Weighted clusters for a compass–Γ-type model on the hyperkagome lattice, K = (1, 1), Γ = 0.2

Spins 1/2 with Pauli matrices σ = (X, Y, Z) sit on the infinite hyperkagome lattice (corner-sharing triangles in three dimensions). Its 3D cell has six sites (A1 to A4, B1, B2), and B2(0,1,0) is B2 shifted by (0,1,0) cells. Each cell's twelve bonds form two symmetry classes:
class 1, K₁ = 1: x-bonds A1–B2(0,1,0), A2–B1, A3–B2, A4–B1; y-bonds A1–B1, A2–B2, A3–B1(1,0,0), A4–B2(0,1,1) (making a connected net)
class 2, K₂ = 1: z-bonds A1–A2, A1–A4(0,0,−1), A2–A3, A3–A4(1,0,0) (making chains)
H = Σ K σᵞᵢσᵞⱼ + Γ Σ (σᵅᵢσᵝⱼ + σᵝᵢσᵅⱼ) counts each bond once, with Γ = 0.2. Here γ is the bond's own axis, and α and β are the other two. Bound the ground-state energy per site, e.

Bounds are rounded outwards (lower ones down, upper ones up). Unless stated otherwise, gaps and percentages come from the printed numbers.

Let k₁, k₂ be the means of ⟨σᵞσᵞ⟩ over each class and g₁, g₂ those of ⟨σᵅσᵝ + σᵝσᵅ⟩ over each class. Then e = (4/3)k₁ + (2/3)k₂ + (4/15)g₁ + (2/15)g₂. A symmetry that permutes the bonds' axes permutes X, Y and Z with them, by a rotation that includes time reversal if the permutation is odd. One bond is diagonal in Bell states, with levels −1, −1, 0.6, 1.4. Term by term, e ≥ −2 × 1 = −2.0000.

Any state bounds e from above. These repeat a unit along the given cell vectors, perhaps with commuting or disjoint gates on top, so that interval arithmetic can evaluate them on the infinite lattice.
optimized unit | repeated by | e ≤
six unentangled spins | (1,0,0) (0,1,0) (0,0,1) | −1.0301
six spins with 12 commuting gates exp(−iθSᶻSᶻ), one a bond, in local axes | (1,0,0) (0,1,0) (0,0,1) | −1.0877
one 15-site and one 9-site cluster | (2,2,0) (1,0,1) (0,1,1) | −1.0746
one 13-site and one 11-site cluster joined by five 4-site gates | (1,2,0) (1,1,2) (1,0,0) | −1.0961

For Anderson's cluster bound, spread one cell's total couplings, 8 for k₁, 4 for k₂, 1.6 for g₁ and 0.8 for g₂, over the matching terms in a cluster, to make an operator W. Averaged over its symmetry copies, ⟨W⟩ = 6e in the ground state, so e ≥ λ/6 for its lowest eigenvalue λ. The weights can be tuned, and other terms added with weights that cancel over equivalent places, since neither changes that average. These are five of 37 clusters tried with tuned weights, each the best trade-off of bound and simplicity in its size range, except II, picked as a weaker contrast:
I, A1 with its four neighbours: A1, A2, A4(0,0,−1), B1, B2(0,1,0)
II, B1 with its four neighbours: B1, A1, A2, A4, A3(−1,0,0)
III, A1 with its four neighbours and two further sites: A1, A2, A4(0,0,−1), B1, B2(0,1,0), B2, B1(0,0,−1)
IV, a class-1 bond with its five neighbours and one further site: A1, B2(0,1,0), A4(0,0,−1), A3(0,1,0), A2(0,1,0), B1, A2, B1(0,0,−1)
V, a class-1 bond with its five neighbours and three further sites: A1, B2(0,1,0), A4(0,0,−1), A3(0,1,0), A2(0,1,0), B1, A2, A3(−1,0,−1), B1(0,0,−1), B2

The table has certified lower bounds on e, with the number of free weights in brackets. The gap is from a row's best bound to the best trial state's energy, relative to that energy's magnitude, 1.0961.
cluster | sites | bonds by class | equal weights | tuned weights | added pair terms | added four-site terms | gap | seconds
I | 5 | 4+2 | −1.2073 | −1.1726 (2) | −1.1398 (13) | none free | 4.0% | 0.1
II | 5 | 4+2 | −1.2686 | none free | none free | none free | 16% | <0.1
III | 7 | 6+2 | −1.1548 | −1.1346 (4) | −1.1226 (44) | not run | 2.4% | 1
IV | 8 | 7+3 | −1.1995 | −1.1474 (16) | −1.1201 (161) | not run | 2.2% | 13
V | 10 | 9+4 | −1.1805 | −1.1293 (22) | not run | not run | 3.0% | 6
On IV, tuned weights close 50% of the gap from −1.1995 and added pair terms 26%.

Number the sites of III from 1 to 7. Each row's terms share its weight evenly.
for | terms | equal weight | mean in a ground state of that W | tuned weight
k₁ | 1–4, 1–5 | 8/3 | −0.410 | 4.1
k₁ | 2–4, 3–5 | 8/3 | −0.464 | 2.5
k₁ | 2–6, 3–7 | 8/3 | −0.580 | 1.4
k₂ | 1–2, 1–3 | 4 | −0.590 | 4
g₁ | 1–4, 1–5 | 8/15 | −0.374 | 0.7
g₁ | 2–4, 3–5 | 8/15 | −0.261 | 0.7
g₁ | 2–6, 3–7 | 8/15 | −0.329 | 0.2
g₂ | 1–2, 1–3 | 0.8 | −0.221 | 0.8
Equal weights let k₁ be −0.580 on 2–6 but −0.410 on the equivalent 1–4. Tuning gives these two terms the weights 0.70 and 2.1, and both means become −0.458 in a mixture of the tuned W's lowest states. With these rounded weights, interval Cholesky factorization proves W ≥ −6.8083, so e ≥ −1.1348. The table's −1.1346 comes from a separate certificate, with the weights tuned to seven decimals.

That optimum still tells apart operators that the lattice makes equivalent. Added terms equalize the sets (a), (b) and (c) in turn, each the best of up to four tried, using five of the 40 further free weights.
set | added terms | mean just before its turn | weight
(a) | Z₁Z₄, Z₁Z₅ | 0.175 | −0.03
(a) | Z₂Z₄, Z₃Z₅ | 0.005 | −0.09
(a) | Z₂Z₆, Z₃Z₇ | 0.413 | 0.12
(b) | X₁Y₄, Y₁X₅ | −0.229 | 0.02
(b) | X₃Y₅, Y₂X₄ | −0.171 | 0.24
(b) | X₂Y₆, Y₃X₇ | −0.296 | −0.26
(c) | Z₁X₇, Z₁Y₆ | −0.351 | 0.09
(c) | Z₂X₅, Z₃Y₄ | −0.408 | −0.09
The eight earlier weights are now 4.12, 2.51, 1.37, 4, 0.68, 0.6, 0.32, 0.8. With this rounding, W ≥ −6.7725, so e ≥ −1.1288, a gain of 0.006. With unrounded weights, the three steps bring 53.2%, 39.4% and 7.4% of the gain. The table's −1.1226 comes from a separate certificate, with all 44 free weights tuned to seven decimals.

The best lower bound is the table's entry for IV with added pair terms, whose certificate isn't printed. So −1.1201 ≤ e ≤ −1.0961, which is 0.0660 to 0.0900 below the unentangled state's −1.0301. Diagonalizing 12 sites with periods (1,1,0) (1,0,1) (0,1,1) gives an uncertified −1.0988.
uncertified mean | optimum of cluster IV | best trial state | difference × coefficient in e
k₁ | −0.4379 | −0.3711 | 0.0891
k₂ | −0.6274 | −0.6787 | −0.0342
g₁ | −0.3429 | −0.4481 | −0.0281
g₂ | −0.1986 | −0.2204 | −0.0029
The last column adds up to 0.0239, which differs from cluster IV's gap of 0.0240 owing to rounding.

Retuning cluster III, without added terms, at other values of Γ gives these bounds, beside its uncertified means:
Γ | e ≥ | k₁ | k₂ | g₁ | g₂
−0.4 | −1.2469 | −0.37 | −0.71 | 0.48 | 0.08
−0.2 | −1.1255 | −0.46 | −0.61 | 0.31 | 0.13
0 | −1.0514 | −0.52 | −0.54 | 0.01 | −0.05
0.4 | −1.2819 | −0.39 | −0.64 | −0.47 | −0.29
0.6 | −1.4578 | −0.35 | −0.66 | −0.54 | −0.31
1 | −1.8487 | −0.29 | −0.66 | −0.61 | −0.31
Used as a trial state at another Γ, the original ground state has energy e + ((4/3)g₁ + (2/3)g₂)(Γ − 0.2), which can't be below that row's bound. Since e ≤ −1.0961, Γ = 0.6 gives (4/3)g₁ + (2/3)g₂ ≥ (−1.4578 + 1.0961)/0.4 ≥ −0.905 and Γ = 0 gives (4/3)g₁ + (2/3)g₂ ≤ (−1.0514 + 1.0961)/(−0.2) ≤ −0.223.